Rydberg blockade on a 26-site patch of the kagome lattice, at detuning Δ = 0

26 atoms sit on a triangular grid of spacing 1 (dots are empty):
 .   .   .   1   .   2   .
   .   3   4   5   6   7
 8   .   9   .  10   .  11
  12  13  14  15  16  17
 .   .   .  18   .  19   .
   .   .  20  21  22   .
 .   .   .   .  23   .   .
   .   .   .  24  25   .
 .   .   .   .   .  26   .
A radius of 1.9 blockades 70 pairs. No such pair may be doubly excited. In units of half the Rabi frequency, H = −Σ σˣᵢ − Δk on the allowed configurations, where k counts excited atoms and Δ = 0. Bound the lowest energy E₀.

Bounds, including those on Hψ/ψ, ⟨k⟩ and the cliques' levels, are rounded outwards (lower ones down, upper ones up). Widths come from the printed bounds.

Keeping the blockade only inside the cliques {1,3,4}, {2,5,6}, {7,11,17}, {8,12,13}, {9,14,15}, {10}, {16,19,22}, {18,20,21}, {23,24,25}, {26} enlarges the space, which can only lower the energy. Each clique is then a superatom whose drive grows as √size, with lowest level −√3 > −1.733 and −√1 = −1, so E₀ ≥ −8×1.733 − 2×1 = −15.864.

Off-diagonal elements are ≤ 0, so E₀ ≥ min Hψ/ψ for any ψ > 0 (Barta). The N(k) configurations with k excitations leave at most F(k) atoms free to be excited. Take ψ = 0.62ᵏ. Then Hψ/ψ (last column) is lowest for an excited set that leaves the most free:
k | N | such a set | its free atoms | F | −k/0.62 − 0.62F ≥
0 | 1 | {} | {1…26} | 26 | −16.12
1 | 26 | {26} | {1…23} | 23 | −15.88
2 | 255 | {1,2} | {8…26} | 19 | −15.01
3 | 1217 | {1,2,8} | {9,10,11,14…26} | 16 | −14.76
4 | 3046 | {1,2,8,9} | {10,11,16…26} | 13 | −14.52
5 | 4057 | {1,2,8,9,10} | {11,18…26} | 10 | −14.27
6 | 2816 | {1,2,8,9,10,11} | {18…26} | 9 | −15.26
7 | 994 | {1,2,8,9,10,11,19} | {18,20,23,24,25,26} | 6 | −15.02
8 | 188 | {1,2,8,9,10,11,18,19} | {23,24,25,26} | 4 | −15.39
9 | 19 | {1,2,8,9,10,11,18,19,23} | {26} | 1 | −15.14
10 | 1 | {1,2,8,9,10,11,18,19,23,26} | {} | 0 | −16.13
So this ψ gives E₀ ≥ −16.13. From above, ψ = 0.5ᵏ weights the rows by N×0.25ᵏ, mostly k = 0 (1.7%), k = 1 (11.0%), k = 2 (27.0%), k = 3 (32.2%), k = 4 (20.1%), k = 5 (6.7%) and k = 6 (1.2%). The unrounded weights give ⟨k⟩ ≥ 2.834, so E₀ ≤ −(2/0.5)⟨k⟩ ≤ −11.33.

Now let ψ be any function of k. Barta gives E₀ ≥ −14.75 if every ratio r(k) = ψ(k+1)/ψ(k) has F(k)r(k) ≤ 14.75 − k/r(k−1). Rounding each down:
  r(0) = 14.75/26 → 0.567
  r(1) = (14.75 − 1/0.567)/23 → 0.564
  r(2) = (14.75 − 2/0.564)/19 → 0.589
  r(3) = (14.75 − 3/0.589)/16 → 0.603
  r(4) = (14.75 − 4/0.603)/13 → 0.624
  r(5) = (14.75 − 5/0.624)/10 → 0.673
  r(6) = (14.75 − 6/0.673)/9 → 0.648
  r(7) = (14.75 − 7/0.648)/6 → 0.657
  r(8) = (14.75 − 8/0.657)/4 → 0.643
  r(9) = (14.75 − 9/0.643)/1 → 0.753
and finally 14.75 − 10/0.753 ≈ 1.5 ≥ 0. This is a tridiagonal eigenproblem with squared off-diagonals (k+1)F(k) = 26, 46, 57, 64, 65, 60, 63, 48, 36, 10. Rayleigh's upper bound replaces F(k) by its mean (k+1)N(k+1)/N(k), giving 26, 2²×255/26 ≈ 39.2, 3²×1217/255 ≈ 43.0, 4²×3046/1217 ≈ 40.0, 5²×4057/3046 ≈ 33.3, 6²×2816/4057 ≈ 25.0, 7²×994/2816 ≈ 17.3, 8²×188/994 ≈ 12.1, 9²×19/188 ≈ 8.19, 10²×1/19 ≈ 5.26.

Barta's and Rayleigh's bounds, each optimized separately, with parameters counted after symmetry and widths relative to the 11.7261 that driving provably gains:
  ψ(k), from the two tridiagonal eigenvalues (10 parameters): [−14.7434, −11.3711], 29%
  a factor per excited atom (26 parameters, 0.2 s): [−15.0997, −11.6340], 30%
  × a function of k (35 parameters, 0.3 s): [−13.8199, −11.6502], 19%
  × a factor per free atom (60 parameters, 2 s): [−12.1863, −11.7165], 4.0%
  eigenvector (all 12,620 configurations): [−11.7262, −11.7261]

Elsewhere ψ(k) gives [−5.54, −5.02] at Δ = −4, [−27.21, −22.26] at Δ = 2 and [−200.52, −200.26] at Δ = 20. For large Δ the ends approach −10Δ − 10/Δ and −10Δ − 5.26/Δ.